Quantum free energy of a double well coupled to two oscillators at T = 1

With ħ and Boltzmann's constant 1, H = (p_x² + p_y² + p_z²)/2 + V on the whole of space, and V = −(1/2)x² + (1/2)(−x + y)² + 2(−(1/2)x + z)² + x⁴. Bound F = −T ln Z, where Z = tr e^(−H/T).

Bounds are rounded outwards (lower ones down, upper ones up), and the gaps between them come from the printed numbers, unless stated otherwise.

Expanded, V = x⁴ + (1/2)x² − xy − 2xz + (1/2)y² + 2z².

Take a Gaussian state centred at 0 with covariances [3/8, 5/16, 1/8; 5/16, 11/8, 1/8; 1/8, 1/8, 3/8] in position and [10/7, −1/7, −1/7; −1/7, 8/7, 0; −1/7, 0, 9/7] in momentum. By Wick, ⟨x⁴⟩ = 27/64, ⟨x²⟩ = 3/8, ⟨xy⟩ = 5/16, ⟨xz⟩ = 1/8, ⟨y²⟩ = 11/8 and ⟨z²⟩ = 3/8, so ⟨H⟩ = 27/14 + 27/64 + 3/16 − 5/16 − 1/4 + 11/16 + 3/4 = 1529/448. The covariances' product has eigenvalues (n + ½)² = 0.35053, 0.50613, 1.60762, and those Bose occupations give the entropy S = Σ[(n + 1)ln(n + 1) − n ln n] ≈ 2.0868. Any state has ⟨H⟩ − TS ≥ F (Gibbs–Bogoliubov), so F ≤ 1.3262.

Oscillator states |n,m,l⟩ of frequencies 2, 1 and 2 have ⟨H⟩ = (3/8)n² + (13/8)n + m + 2l + 37/16, whose lowest values are 2.313, 3.313, 4.313, 4.313, 4.313, 5.313, 5.313. By Peierls's inequality their Boltzmann factors sum to at most Z, so all those with n, m, l ≤ 9 together give F ≤ 1.5738.

From below, V = (11/6)x² − xy − 2xz + (1/2)y² + 2z² − 4/9 + P with P = (x² − 2/3)² ≥ 0. Dropping P lowers every level, and leaves a harmonic well with floor −4/9, Hessian [11/3, −1, −2; −1, 1, 0; −2, 0, 4] and ω² = 0.50444, 2.22652, 5.93570. The floor plus Σ T ln(2 sinh(ω/2T)), about −0.44444 − 0.32122 + 0.49133 + 1.12662, gives F ≥ 0.8522.

Another split, picked for its gap in a larger basis, is V = (7/2)x² − xy − 2xz + (1/2)y² + 2z² − 9/4 + P with P = (x² − 3/2)². Now keep P, and let Π project on the harmonic well's states of few quanta. The levels of ΠHΠ bound F from above. Replacing P by the smaller PΠ(ΠPΠ)⁻¹ΠP (Bazley–Fox) bounds it from below, and changes only finitely many harmonic levels, so the rest sum exactly. Gaps are relative to the estimated mean energy above V's minimum, Δ ≈ 3.46.
quanta | states | F ≥ | F ≤ | gap/Δ | time
1 | 4 | 0.648 | 1.687 | 30% | <0.01 s
2 | 10 | 0.958 | 1.449 | 14% | 0.01 s
3 | 20 | 1.125 | 1.347 | 6.4% | 0.02 s
4 | 35 | 1.203 | 1.303 | 2.9% | 0.03 s
6 | 84 | 1.252 | 1.272 | 0.58% | 0.09 s
8 | 165 | 1.2608 | 1.2648 | 0.12% | 0.3 s
11 | 364 | 1.26257 | 1.26294 | 0.011% | 1 s
14 | 680 | 1.262709 | 1.262743 | 0.00098% | 4 s
With 35 states the first levels lie in [2.1766, 2.1773], [2.93, 2.95], [3.71, 3.73], [3.73, 3.76], [4.51, 4.59], [4.56, 4.63], [4.64, 4.69]. With the first split, 84 states would leave an unrounded gap of 1.3% of Δ. That split's harmonic bound beats the first row's lower bound.

These are the bounds on F over a range of temperatures, with each simple method's parameters chosen anew.
T | harmonic: F ≥ | 680 states | Gaussian: F ≤ | Peierls: F ≤
2 | −2.435 | [−1.782, −1.770] | −1.646 | −1.272
1 | 0.852 | [1.262, 1.263] | 1.327 | 1.574
1/2 | 1.729 | [2.029, 2.030] | 2.061 | 2.222
1/4 | 1.917 | [2.164, 2.165] | 2.187 | 2.308